Magnetization steps of spins 1/2 on a 25-site fragment of the kagome lattice

All 25 sites have spin s = 1/2. H = Σ J Sᵢ·Sⱼ over 34 bonds:
J = 1 on the path 5–6–…–12, the path 14–15–…–21, 1–5, 1–6, 2–7, 2–8, 3–9, 3–10, 4–11, 4–12, 8–13, 9–13, 13–17, 13–18, 14–22, 15–22, 16–23, 17–23, 18–24, 19–24, 20–25, 21–25
Bound the lowest energy E(S) of each total spin. With M the total Sᶻ, which M are provably the ground state's in H − hM?

Bounds on E(S) are rounded outwards (lower ones down, upper ones up), and the largest ε is rounded up. Gaps, steps and percentages come from the printed numbers.

The polarized state has E(25/2) = 34×0.25 = 8.5. A magnon Σ uᵢS⁻ᵢ lowers this by ε if εuᵢ = Σⱼ J sⱼ(uᵢ − uⱼ). Here Σⱼ J sⱼ is 1 on {1…5,12,14,21…25}, 1.5 on {6,7,10,11,15,16,19,20} and 2 on {8,9,13,17,18}. The largest ε is the top root of ε⁴ − (13/2)ε³ + (55/4)ε² − (81/8)ε + 25/16, just under 2.8881. Magnons are bosons whose hard cores and SᶻSᶻ repulsion (J > 0) only raise the energy, so E(25/2 − k) ≥ 8.5 − 2.8881k, and ε is the saturation field.

For S = 13/2, split H − 1.5M into solvable pieces, whose minima add up to a lower bound. S(A) sums the spins on the sites A, and a ⊗ b → c gives the sizes of two spins and of their sum. M′ is a piece's own M:
  S₆·S₇ is least at 1/2 ⊗ 1/2 → 0: −0.75; likewise S₁₀·S₁₁, S₁₅·S₁₆ and S₁₉·S₂₀
  0.5 S(1,5,6)² − 1.5M′ is least at spin 1/2: 0.5×0.75 − 1.5×(1/2) = −0.375; likewise S(4,11,12)², S(14,15,22)² and S(20,21,25)²
  0.5 S(2,7,8)² − 1.5M′ is least at spin 1/2: 0.5×0.75 − 1.5×(1/2) = −0.375; likewise S(3,9,10)², S(16,17,23)² and S(18,19,24)²
  0.5 S(8,9,13)² is least at spin 1/2: 0.5×0.75 = 0.375; likewise S(13,17,18)²
The pieces' fields total 1.5 on 1…12, 14…25; 0 on 13. The field missing on single spins costs at most 1.5×(1/2) = 0.75. Subtract the squares' s(s+1) terms, 11.25. The sum is −4×0.75 − 4×0.375 − 4×0.375 + 2×0.375 − 0.75 − 11.25 = −17.25, so at M = S, E(S) ≥ −17.25 + 1.5S.

A moment bound minimizes ⟨H⟩ requiring only ⟨O†O⟩ ≥ 0 for spin polynomials O of a given degree, and that S² acts as S(S+1) in the moments used. From degree 2 it also uses two facts about a sector's lowest state: ⟨[H, Sᵢ·Sⱼ×Sₖ]⟩ = 0, and ⟨[O, [H, O]]⟩ ≥ 0 for O = Σ c Sᵢ·Sⱼ. At S = 13/2 the sizes are 46 (<0.1 s) and 2910 (25 s) moments. Certified bounds on E(S), with the pieces retuned for each S:
S | multiplets | magnons ≥ | pieces ≥ | degree 1 ≥ | degree 2 ≥ | trial ≤
23/2 | 24 | 5.611 | 5.500 | −5.534 | 5.556 | 5.612
21/2 | 275 | 2.723 | 2.500 | −7.368 | 2.880 | 2.935
19/2 | 2000 | −0.165 | 0.000 | −8.920 | 0.467 | 0.719
17/2 | 10,350 | −3.053 | −2.500 | −10.130 | −1.765 | −1.502
15/2 | 40,480 | −5.941 | −5.000 | −11.084 | −3.791 | −3.436
13/2 | 123,970 | −8.829 | −7.500 | −11.913 | −5.571 | −5.386
11/2 | 303,600 | −11.717 | −9.000 | −12.617 | −6.924 | −6.564
9/2 | 600,875 | −14.605 | −10.500 | −13.195 | −7.947 | −7.673
7/2 | 961,400 | −17.493 | −10.500 | −13.649 | −8.673 | −8.294
5/2 | 1,225,785 | −20.381 | −10.500 | −13.977 | −9.202 | −8.869
3/2 | 1,188,640 | −23.270 | −10.500 | −14.179 | −9.608 | −9.399
1/2 | 742,900 | −26.158 | −10.500 | −14.251 | −9.857 | −9.799

Relative to the spectrum's width, about 8.5 + 9.799 = 18.299, the worst gaps to the trial energies are 89% for magnons (at S = 1/2), 15% for pieces (at S = 9/2), 61% for degree 1 (at S = 23/2) and 2.1% for degree 2 (at S = 7/2).

M = S is lowest wherever its trial energy − hS is below the lower bound − hS′ of every other spin S′. That proves these steps below saturation:
  M = 1/2 between h = 0 and −9.608 + 9.799 = 0.191
  M = 13/2 between h = −5.386 + 6.924 = 1.538 and −3.791 + 5.386 = 1.595
  M = 21/2 between h = 2.935 − 0.467 = 2.468 and 5.611 − 2.935 = 2.676
  M = 23/2 between h = 5.612 − 2.88 = 2.732 and 8.5 − 5.612 = 2.888
The widest of these, at 21/25 of the full M, spans 7.2% of the saturation field. The table leaves M = 3/2, 5/2, 7/2, 9/2, 11/2, 15/2, 17/2 and 19/2 undecided.